Bottom of the lowest band, from local energies, in a tetragonal lattice with space group P4₂/mcm

A particle in the infinite continuum has H = −∇² + V, where

V = −0.6 C₁ − 1.5 C₂
C₁ = cos x + cos y
C₂ = sin x sin y cos z

The coordinates are the phases bᵢ·r of the cell's reciprocal basis, so ∇² = ∂x² + ∂y² + 0.75∂z², with energies in units of ħ²b₁²/2m. Reciprocal vectors G = (h, j, l) have integer entries, and |G|² = h² + j² + 0.75l². Bound the least energy E₀, which is measured from V's mean.

Bounds are rounded outwards (lower ones down, upper ones up). Percentages come from the printed numbers.

Term by term V ≥ −(0.6×2 + 1.5×1) = −2.7, and subdividing the cell proves V ≥ v = −1.75. To improve on E₀ ≥ −1.75, write H = (∇ + ∇S)†·(∇ + ∇S) + ε, with S real and periodic. Here ε = V + ∇²S − |∇S|² is the local energy of exp(−S). The first term is nonnegative and annihilates exp(−S), so min ε ≤ E₀ ≤ max ε (Barta).

Build S from C₁ and C₂. Each symmetrized wave C below has −∇²C = tC, so its coefficient in ∇Cᵢ·∇Cⱼ is that in CᵢCⱼ times (tᵢ + tⱼ − t)/2.

wave | t | size at most
C₁ | 1 | 2
C₂ | 2.75 | 1
C₃ = cos x cos y | 2 | 1
C₄ = cos 2z | 3 | 1
C₅ = cos 2x + cos 2y | 4 | 2
C₆ = sin 2x sin y cos z + sin x sin 2y cos z | 5.75 | 2
C₇ = cos 2x cos 2z + cos 2y cos 2z | 7 | 2
C₈ = cos 2x cos 2y | 8 | 1
C₉ = cos 2x cos 2y cos 2z | 11 | 1

C₁² = 1 + 2 C₃ + (1/2) C₅, so |∇C₁|² = 1 − (1/2) C₅
C₁C₂ = (1/2) C₆, so ∇C₁·∇C₂ = −(1/2) C₆
C₂² = 1/8 + (1/8) C₄ − (1/8) C₅ − (1/8) C₇ + (1/8) C₈ + (1/8) C₉, so |∇C₂|² = 11/32 + (5/32) C₄ − (3/32) C₅ + (3/32) C₇ − (5/32) C₈ − (11/32) C₉

For S = s₁C₁ + s₂C₂, ε has mean −s₁² − 0.34375 s₂², and its terms include C₁ times −0.6 − s₁ and C₂ times −1.5 − 2.75 s₂.

The coefficients −0.6 and −6/11 would make ∇²S cancel V. Tuned for a term-by-term estimate, S = −0.23 C₁ − 0.54 C₂ gives
ε = −0.1531375 − 0.37 C₁ − 0.015 C₂ − 0.0455625 C₄ + 0.0537875 C₅ + 0.1242 C₆ − 0.0273375 C₇ + 0.0455625 C₈ + 0.1002375 C₉.
The waves add up to at most 1.3571 in size, so E₀ ≥ −1.511.

Tuned for the true minimum, S = −0.34 C₁ − 0.41 C₂ gives
ε = −0.173384375 − 0.26 C₁ − 0.3725 C₂ − 0.026265625 C₄ + 0.073559375 C₅ + 0.1394 C₆ − 0.015759375 C₇ + 0.026265625 C₈ + 0.057784375 C₉.
At (π/2, π/2, 0), ε ≈ −0.604, and subdivision proves −0.607 ≤ ε ≤ 0.56 everywhere.

Since min ε is concave in S, it can be maximized numerically, and then proved by subdivision. The listed waves join S in order of their terms' sizes in the last ε above. The shortfall is measured from the upper end of −0.39361 ≤ E₀ ≤ −0.39360, which Ritz's method and a Schur complement give in 716 fully symmetric functions (the ground state is positive, so it has that symmetry).

waves in S | rounded coefficients of C₁, C₂ | E₀ ≥ | relative shortfall | time
C₁ and C₂ | −0.34, −0.41 | −0.607 | 54% | 0.1 s
+ C₅, C₆ | −0.47, −0.48 | −0.543 | 38% | 0.3 s
+ C₄, C₇, C₉ | −0.47, −0.51 | −0.458 | 16% | 4.4 s
+ C₃, C₈ | −0.47, −0.50 | −0.446 | 13% | 0.5 s
+ 9 more from the previous row's ε | −0.51, −0.52 | −0.411 | 4.4% | 0.7 s
+ 18 more from the previous row's ε | −0.53, −0.53 | −0.3979 | 1.1% | 1.6 s

Add one wave to C₁ and C₂ and optimize again, for six of the seven others. C₄ with a rounded coefficient of −0.015 gives E₀ ≥ −0.574 (removing 15% of the shortfall), C₅ with 0.013 gives −0.590 (8.0%), C₆ with 0.017 gives −0.563 (21%) and C₇ with 0.0037 gives −0.597 (4.7%). C₈ and C₉ each remove little or nothing.

Second-order perturbation theory gives −0.6²×1/1 − 1.5²×(1/8)/2.75 ≈ −0.4623, which is provably too low, by about 17% of |E₀|.